One electron in BeH₄⁷⁺, with neighbouring nuclei 1.2 bohr apart

Nuclei of charges 4, 1, 1, 1 and 1 are fixed with the last four 1.2 bohr from the first, along ±x and ±y. In atomic units and in the continuum, an electron has h = −∇²/2 − Σ Zₖ/rₖ. Bound its lowest level E.

Final and intermediate bounds are rounded outwards (lower ones down, upper ones up), with their coefficients rounded in the safe direction and distances between nuclei down. Gaps come from the printed bounds.

1. The united atom. With kinetic shares 1/2, 1/8, 1/8, 1/8, 1/8, h is an average of atoms of charge 8, so E ≥ −8²/2 = −32.

2. One function on each nucleus. With K = (κ² − ∇²)/2, each 1/rₖ is K/κ on e^(−κrₖ) and at most K/(2κ) on its K-orthogonal complement (Coulomb Sturmians). In K's inner product their normalized overlap is S = (1 + κd)e^(−κd) at distance d. So h's nth level is at least −κ²/2 if Σ Zₖ + λₙ ≤ 2κ, where λₙ is the nth largest eigenvalue of SₖₗZₗ.
At κ = 6.01, S is at most 0.0061 (d = 1.2), 0.0005 (d = 1.2√2) and 0.0001 (d = 2.4), and λ₁ is at most the largest row sum with the weights 1, 0.01, 0.01, 0.01, 0.01:
nucleus 1: 4 + 0.04·0.0061 ≤ 4.001
nuclei 2, 3, 4 and 5: 1 + (4·0.0061 + 0.02·0.0005 + 0.01·0.0001)/0.01 ≤ 3.442
As 8 + 4.001 ≤ 2·6.01, E ≥ −6.01²/2 ≥ −18.07.

3. A ball around each nucleus. For any vector field F, −∇² ≥ div F − F². Take F outward, of size Z(1 − x²) with x = r/a, in disjoint balls of radius a, and zero outside. In a ball that leaves the potential −W, with W ≤ Z²(1 − x²)²/2 + 2Zx/a + Σ Zₖ/(dₖ − ax), summed over the other nuclei at distances dₖ. That sum is convex, so it lies below its chord. The resulting quartic is convex for x ≥ 0.6, and below that x² − x⁴/2 ≥ 0.82x². Outside the balls the attraction is harmonic, so it peaks on a surface, where it's below W. Hence E ≥ −max W.
Nucleus 1, a = 0.72: the chord runs from 4/1.2 ≤ 3.334 to 4/0.48 ≤ 8.334, so
W ≤ 11.334 + 16.12x − 16x² + 8x⁴ ≤ max(11.334 + 0.6·16.12 − 0.36·13.12, 19.454) ≤ 19.46.
Nuclei 2, 3, 4 and 5, a = 0.48: the chord runs from 4/1.2 + 2/1.697 + 1/2.4 ≤ 4.929 to 4/0.72 + 2/1.217 + 1/1.92 ≤ 7.720, so
W ≤ 5.429 + 6.958x − x² + x⁴/2 ≤ max(5.429 + 0.6·6.958 − 0.36·0.82, 11.887) ≤ 11.89.
So E ≥ −19.46.

4. A trial state. Put e^(−s) at nucleus 1, with s = 4r. Its kinetic energy is (1/2)·4², and its potential is 4·v(s), with v = 1/s − (1/s + 1)e^(−2s).
Charge 4 at the centre: v = 1.
Charge 4 at distance 1.2: s = 4.8 and v ≥ 0.20825.
So E ≤ (1/2)·4² − 4·(4 + 4·0.20825) ≤ −11.33.

Result: −18.07 ≤ E ≤ −11.33. Relative to the trial state's total binding, 11.33, the gaps are 182% (united atom), 59.5% (Sturmians) and 71.8% (balls). The nuclei repel by 16/1.2 + 4/(1.2√2) + 2/2.4 ≥ 16.52, so the total is at least −1.55, above the −8 of separated nuclei.

Second case. Nuclei of charges 4, 1, 1, 1 and 1 are fixed with the last four 2 bohr from the first, along ±x and ±y.

1. The united atom. As in the last case.

2. A ball around each nucleus.
Nucleus 1, a = 1.2: the chord runs from 4/2 = 2 to 4/0.8 = 5, so
W ≤ 10 + 9.667x − 16x² + 8x⁴ ≤ max(10 + 9.667²/(4·13.12), 11.667) ≤ 11.79.
Nuclei 2, 3, 4 and 5, a = 0.8: the chord runs from 4/2 + 2/2.828 + 1/4 ≤ 2.958 to 4/1.2 + 2/2.028 + 1/3.2 ≤ 4.633, so
W ≤ 3.458 + 4.175x − x² + x⁴/2 ≤ max(3.458 + 0.6·4.175 − 0.36·0.82, 7.133) ≤ 7.14.
So E ≥ −11.79.

3. A trial state. Put e^(−s) at nucleus 1, with s = 4r. Its kinetic energy is (1/2)·4², and its potential is 4·v(s), with v = 1/s − (1/s + 1)e^(−2s).
Charge 4 at the centre: v = 1.
Charge 4 at distance 2: s = 8 and v ≥ 0.12499.
So E ≤ (1/2)·4² − 4·(4 + 4·0.12499) ≤ −9.99.

Result: −11.79 ≤ E ≤ −9.99. Relative to the trial state's total binding, 9.99, the gaps are 220% (united atom) and 18.0% (balls). The nuclei repel by 16/2 + 4/(2√2) + 2/4 ≥ 9.91, so the total is at least −1.88, above the −8 of separated nuclei.

Third case. Nuclei of charges 4, 1, 1, 1 and 1 are fixed with the last four 3 bohr from the first, along ±x and ±y.

1. The united atom. As in the last case.

2. A ball around each nucleus.
Nucleus 1, a = 1.8: the chord runs from 4/3 ≤ 1.334 to 4/1.2 ≤ 3.334, so
W ≤ 9.334 + 6.445x − 16x² + 8x⁴ ≤ max(9.334 + 6.445²/(4·13.12), 7.779) ≤ 10.126.
Nuclei 2, 3, 4 and 5, a = 1.2: the chord runs from 4/3 + 2/4.242 + 1/6 ≤ 1.972 to 4/1.8 + 2/3.042 + 1/4.8 ≤ 3.089, so
W ≤ 2.472 + 2.784x − x² + x⁴/2 ≤ max(2.472 + 0.6·2.784 − 0.36·0.82, 4.756) = 4.756.
So E ≥ −10.126.

3. A trial state. Put e^(−s) at nucleus 1, with s = 4r. Its kinetic energy is (1/2)·4², and its potential is 4·v(s), with v = 1/s − (1/s + 1)e^(−2s).
Charge 4 at the centre: v = 1.
Charge 4 at distance 3: s = 12 and v ≥ 0.083333.
So E ≤ (1/2)·4² − 4·(4 + 4·0.083333) ≤ −9.333.

Result: −10.126 ≤ E ≤ −9.333. Relative to the trial state's total binding, 9.333, the gaps are 243% (united atom) and 8.5% (balls). The nuclei repel by 16/3 + 4/(3√2) + 2/6 ≥ 6.609, so the total is at least −3.517, above the −8 of separated nuclei.